Squares of spin sums for a Heisenberg magnet on a graph of six sites and seven bonds

Site i has spin sᵢ and spin vector Sᵢ (ħ = 1). Enclose the lowest eigenvalue E₀ of
  (a) H = 3S₁·S₂ + S₁·S₃ + S₂·S₄ + 3S₃·S₅ + 3S₃·S₆ + 3S₄·S₅ + 3S₄·S₆, with all spins 5/2
  (b) H = 2S₁·S₂ + 3S₁·S₃ + 3S₂·S₄ + 2S₃·S₅ + 2S₃·S₆ + 2S₄·S₅ + 2S₄·S₆, with spin 1 on sites 1, 2, 3 and 4; 7/2 on sites 5 and 6

Bounds are rounded outwards (lower ones down, upper ones up). Percentages come from the rounded numbers as printed, and those for product states are rounded up.

(a) Each Sᵢ² is a number, so any diagonal may be added to the matrix of couplings. The diagonal (3, 7/2, 6, 13/2, 6, 6) makes it positive semidefinite:
  2H + 3S₁² + (7/2)S₂² + 6S₃² + (13/2)S₄² + 6S₅² + 6S₆² = (3/2)(S₃ + S₄ + 2S₅)² + (3/2)(S₃ + S₄ + 2S₆)² + (1/3)(3S₁ + 3S₂ + S₃)² + (1/2)(S₂ − 2S₃ + 2S₄)² + (1/6)(2S₃ − 3S₄)².
So E₀ ≥ −[3·(35/4) + (7/2)·(35/4) + 6·(35/4) + (13/2)·(35/4) + 6·(35/4) + 6·(35/4)]/2 = −1085/8 = −135.625. Not every square can vanish:
  (S₃ + S₄ + 2S₅)² ≥ 5. With A = S₃ + S₄ and B = S₅ it equals 2(A + B)² − A² + 2B², which is least when A + B, A and B have the spins 3/2, 4 and 5/2.
  (S₃ + S₄ + 2S₆)² ≥ 5. With A = S₃ + S₄ and B = S₆ it equals 2(A + B)² − A² + 2B², which is least when the spins are 3/2, 4 and 5/2.
  (3S₁ + 3S₂ + S₃)² ≥ 23/4. With A = S₁ + S₂ and B = S₃ it equals 3(A + B)² + 6A² − 2B², which is least when the spins are 3/2, 1 and 5/2.
  (2S₃ − 3S₄)² ≥ 155/4. With A = S₃ and B = S₄ it equals −6(A + B)² + 10A² + 15B², which is least when the spins are 5, 5/2 and 5/2.
This adds [(3/2)·5 + (3/2)·5 + (1/3)·(23/4) + (1/6)·(155/4)]/2, and E₀ ≥ −1983/16 = −123.9375.

For an upper bound, take coherent spins in a plane, with sites 1 to 6 at 0°, 210°, 120°, 120°, 300°, 300°. Each bond gives its coupling times sᵢsⱼ times a cosine. Leaving out any zeros, ⟨H⟩ = (75/4)·(−√3/2) + (25/4)·(−1/2) + (75/4)·(−1) + (75/4)·(−1) + (75/4)·(−1) + (75/4)·(−1) = −625/8 − 75√3/8 ≤ −94.3629. For classical vectors of lengths sᵢ the same identity gives H ≥ −775/8, so no product state is more than 2.7% deeper.

To do better, take the state with
  S₅ + S₆ (spin 5) and S₃ + S₄ (spin 5) coupled to spin 0, with scalar product −30
  the singlet S₁·S₂ = −35/4
In a group of sites at its largest spin p, Sᵢ acts as sᵢ/p times the group's spin, and an inner bond gives sᵢsⱼ. A bond between separate factors of the state gives ⟨Sᵢᶻ⟩⟨Sⱼᶻ⟩. This gives ⟨H⟩ = 3·(−35/4) + 3·(−15/2) + 3·(−15/2) + 3·(−15/2) + 3·(−15/2) = −465/4 = −116.25.

Hence −123.9375 ≤ E₀ ≤ −116.25, a gap of 6.6% of the trial energy's depth below the spectrum's mean (at 0).

(b) The diagonal (5/2, 3, 27/2, 13, 3/2, 3/2) makes the couplings positive semidefinite:
  2H + (5/2)S₁² + 3S₂² + (27/2)S₃² + 13S₄² + (3/2)S₅² + (3/2)S₆² = (1/3)(2S₁ + 3S₂ + 3S₄)² + (1/6)(4S₃ + 4S₄ + 3S₅)² + (1/6)(4S₃ + 4S₄ + 3S₆)² + (1/42)(7S₁ + 18S₃ − 12S₄)² + (2/273)(−2S₃ + 13S₄)² + (11/26)S₃².
So E₀ ≥ −[(5/2)·2 + 3·2 + (27/2)·2 + 13·2 + (3/2)·(63/4) + (3/2)·(63/4)]/2 = −445/8 = −55.625. Also
  (2S₁ + 3S₂ + 3S₄)² ≥ 2. With A = S₁ and B = S₂ + S₄ it equals 6(A + B)² − 2A² + 3B², which is least when the spins are 0, 1 and 1.
  (4S₃ + 4S₄ + 3S₅)² ≥ 87/4. With A = S₃ + S₄ and B = S₅ it equals 12(A + B)² + 4A² − 3B², which is least when the spins are 3/2, 2 and 7/2.
  (4S₃ + 4S₄ + 3S₆)² ≥ 87/4. With A = S₃ + S₄ and B = S₆ it equals 12(A + B)² + 4A² − 3B², which is least when the spins are 3/2, 2 and 7/2.
  (−2S₃ + 13S₄)² ≥ 294. With A = S₃ and B = S₄ it equals −26(A + B)² + 30A² + 195B², which is least when the spins are 2, 1 and 1.
  S₃² ≥ 2, as its spin is at least 1.
This adds [(1/3)·2 + (1/6)·(87/4) + (1/6)·(87/4) + (2/273)·294 + (11/26)·2]/2, and E₀ ≥ −301/6 ≥ −50.1667.

For an upper bound, take coherent spins in a plane, with sites 1 to 6 at 0°, 60°, 210°, 210°, 30°, 30°. Then ⟨H⟩ = 2·(1/2) + 3·(−√3/2) + 3·(−√3/2) + 7·(−1) + 7·(−1) + 7·(−1) + 7·(−1) = −27 − 3√3 ≤ −32.1961. For classical vectors the same identity gives H ≥ −275/8, so no product state is more than 6.8% deeper.

To do better, take the state with
  S₅ + S₆ (spin 7) and S₃ + S₄ (spin 2) coupled to spin 5 up, with scalar product −16 and ⟨S₃ᶻ⟩ = ⟨S₄ᶻ⟩ = −5/6, ⟨S₅ᶻ⟩ = ⟨S₆ᶻ⟩ = 10/3
  the singlet S₁·S₂ = −2
The moments follow from a rule: if spins p and q are coupled to total spin S with Sᶻ = S, the first has the mean z component [S(S+1) + p(p+1) − q(q+1)]/(2S + 2). This gives ⟨H⟩ = 2·(−2) + 2·(−4) + 2·(−4) + 2·(−4) + 2·(−4) = −36.

Hence −50.1667 ≤ E₀ ≤ −36, a gap of 39% of the trial energy's depth below the spectrum's mean (at 0). Numerically (uncertified) E₀ ≈ −37.7192, so the lower bound has 88% of the slack.